Three-photon Rabi model with a Kerr term: can a converged truncation be trusted?

A doublet (σz = ±1, σ₊ = σ₋† = |↑⟩⟨↓|) couples to an untruncated oscillator a. In units of a's quantum,
H = a†a + 2.5σz + 0.008a†²a² + 0.1(a³ + a†³)(σ₊ + σ₋).
Among the states that H connects to |0,↓⟩ (no quanta), the lowest level seems to settle when a few are kept. Is that plateau the sector's ground energy?

Bounds are rounded outwards (lower ones down, upper ones up). Gaps and percentages come from the printed numbers.

a³σ₊ annihilates |0,↓⟩, and a†³σ₊ and a†³σ₋ alternately generate |0,↓⟩, |3,↑⟩, |6,↓⟩, |9,↑⟩, |12,↓⟩, …. In this chain d(n) = ⟨n|H|n⟩ and β(n) = ⟨n−1|H|n⟩², counting sites from 0.
|6j,↓⟩: d(2j) = 6j − 2.5 + 0.008(6j)(6j−1) = 0.288j² + 5.952j − 2.5, β(2j) = 0.01(6j)(6j−1)(6j−2).
|6j+3,↑⟩: d(2j+1) = (6j+3) + 2.5 + 0.008(6j+3)(6j+2) = 0.288j² + 6.24j + 5.548, β(2j+1) = 0.01(6j+3)(6j+2)(6j+1).
Thus d = −2.5, 5.548, 3.74, 12.076, 10.556, 19.18, 17.948, 26.86, … and β = 0, 0.06, 1.2, 5.04, 13.2, 27.3, 48.96, 79.8, ….

Cut after sites 1, 2, 3, 4, 6 and 8, the chain gives the upper bounds −2.50744837, −2.50763013, −2.50764105, −2.50764191, −2.50764203 and −2.50764203.

Further along, a flat wave of alternating sign has about this energy:
n | (d(n) + d(n+1))/2 | β(n+1) | β(n+2) | mean d minus both √β
2 | 7.908 | 5.04 | 13.2 | 2.03
4 | 14.868 | 27.3 | 48.96 | 2.65
10 | 39.204 | 327.36 | 428.4 | 0.413
20 | 91.284 | 2382.66 | 2745.6 | −9.93
40 | 238.644 | 18157.26 | 19530 | −35.9
100 | 1026.324 | 275433.06 | 283723.2 | −31.1
200 | 3491.124 | 2181666.06 | 2214445.2 | 526
400 | 12740.724 | 17366532.06 | 17496889.2 | 4390

For any weight q > 0, a link can lower the energy by at most qψ(n)² + (β/q)ψ(n−1)², by a completed square. So H ≥ diag R, with R(n) = d(n) − q(n) − β(n+1)/q(n+1) and q(0) = 0. The weights q(2j) = 0.00625(6j)(6j−1) and q(2j+1) = 0.00625(6j+3)(6j+2) give
R(2j) = 0.288j² + 5.952j − 2.5 − 0.00625(6j)(6j−1) − 1.6(6j+1) = 0.063j² − 3.6105j − 4.1,
R(2j+1) = 0.288j² + 6.24j + 5.548 − 0.00625(6j+3)(6j+2) − 1.6(6j+4) = 0.063j² − 3.5475j − 0.8895.
So the lowest energy is E ≥ R(58) = −55.8215.

Now keep up to 107 sites exact. Positive Schur pivots on those sites prove each lower bound. With S = d(0) − E ≈ 44.4:
last site kept | lower (pivots) | upper (chain cut there) | gap/S | time
13 | −55.9 (tail) | −2.5 | 1.2 | 7 ms
25 | −55.9 (tail) | −3.0 | 1.2 | 9 ms
43 | −55.9 (tail) | −21.8 | 0.77 | 9 ms
62 | −55.2 (tail) | −38.3 | 0.38 | 10 ms
83 | −47.88 | −46.31 | 0.035 | 20 ms
106 | −46.93534 | −46.93500 | 7.7e-6 | 20 ms
(tail): set by the least R further out.

So the plateau is misleading: E lies at least 44.42 below −2.50764203. The last trial state peaks on site 68, |204,↓⟩, with ⟨a†a⟩ ≈ 207 and ⟨σz⟩ ≈ −0.004, where the chain cut after site 8 has ⟨a†a⟩ ≈ 0.00313 and ⟨σz⟩ ≈ −0.998 (uncertified). The first bound is short by 20% of S.